Two spin-½ fermions in a tilted box with a barrier, in one dimension

Two spin-½ fermions (ħ = m = 1) move in the continuum between hard walls at x = ±8, in the potential v(x) = 0.05x + 4χ[0, 1], where χ is 1 on its interval and 0 elsewhere. They have the Rydberg-dressed repulsion w(r) = 1/[1 + r⁶]. E is the lowest singlet, and E′ the lowest triplet.

Bounds, including those on one-particle levels, are rounded outwards (lower ones down, upper ones up). Gaps come from the printed numbers.

The lowest one-particle levels are:
orbital | free wavenumber | energy to first order in v | certified at least
1 | (1/16)π | 0.019 + 0.494 | −0.146
2 | (1/8)π | 0.077 + 0.025 | 0.098
3 | (3/16)π | 0.173 + 0.446 | 0.291
4 | (1/4)π | 0.308 + 0.091 | 0.448
5 | (5/16)π | 0.482 + 0.368 | 0.584
6 | (3/8)π | 0.694 + 0.175 | 0.937
Dropping w gives E ≥ −2 × 0.146 = −0.292.

A preliminary trial state gives E ≤ −0.06. Bazley's inequality w ≥ P[P(w + c)⁻¹P]⁻¹P − c holds for any projection P and shift c > 0. If P keeps the orbital products with energy under the cutoff −0.06 + c, all others stay at or above −0.06, and a finite matrix gives the bound. For the orbitals (1,1) alone, ⟨w⟩ ≈ 0.402 would become 1/2.062 − 0.3 ≈ 0.185 at c = 0.3. The cutoff 0.24 keeps (1,1), (1,2), (1,3) and (2,2), where 1/(w + 0.3) ≈ [[2.062, −0.281, 0.006, −0.562], [−0.281, 2.006, −0.028, 0.206], [0.006, −0.028, 3.332, −0.004], [−0.562, 0.206, −0.004, 2.321]]. From unrounded entries and orbital energies, H becomes [[−0.065, 0.061, −0.0003, 0.122], [0.061, 0.163, 0.004, −0.030], [−0.0003, 0.004, 0.146, 7×10⁻⁵], [0.122, −0.030, 7×10⁻⁵, 0.359]], which gives −0.114. The best trial state's main configurations in the first eight orbitals have these uncertified weights.
orbitals | energy | in that matrix's lowest state | in the best trial state
(1,1) | −2 × 0.146 = −0.292 | 0.8782 | 0.7397
(2,2) | 2 × 0.098 = 0.196 | 0.0660 | 0.1113
(1,2) | −0.146 + 0.098 = −0.048 | 0.0557 | 0.0847
(1,4) | −0.146 + 0.448 = 0.302 | left out | 0.0485
(4,4) | 2 × 0.448 = 0.896 | left out | 0.0060
(2,4) | 0.098 + 0.448 = 0.546 | left out | 0.0032
(2,6) | 0.098 + 0.937 = 1.035 | left out | 0.0022
all others | – | 0.0001 | 0.0044

Rayleigh–Ritz gives upper bounds, and gaps are relative to w's effect, 0.223.
c | cutoff | states | lower | upper | gap | time
0.3 | 0.24 | 4 | −0.12 | 0.01 | 58% | 40 ms
1 | 0.94 | 15 | −0.076 | −0.061 | 6.7% | 40 ms
3 | 2.94 | 51 | −0.0700 | −0.0684 | 0.72% | 60 ms
10 | 9.94 | 190 | −0.06945 | −0.06928 | 0.076% | 0.10 s
30 | 29.94 | 596 | −0.069390 | −0.069373 | 0.0076% | 0.52 s
At the fixed cutoff 9.94, c = 0.5 gives −0.070785, c = 5 gives −0.069586, c = 10 gives −0.069449 and c = 11 gives only the omitted states' 9.94 − 11 = −1.06. Altogether −0.069390 ≤ E ≤ −0.069373.

The same method encloses the other state.
state | bound without w | main orbitals and weight | lower | upper | minus E
lowest triplet | −0.048 | (1,2), 99% | −0.015116 | −0.015094 | [0.054257, 0.054296]

Other repulsions give:
w | E | E′ − E
0.1/[1 + r⁶] | [−0.25304, −0.25303] | [0.20950, 0.20954]
0.25/[1 + r⁶] | [−0.20384, −0.20382] | [0.16596, 0.16601]
0.5/[1 + r⁶] | [−0.14152, −0.14150] | [0.11216, 0.11221]
1.5/[1 + r⁶] | [−0.03294, −0.03291] | [0.02923, 0.02930]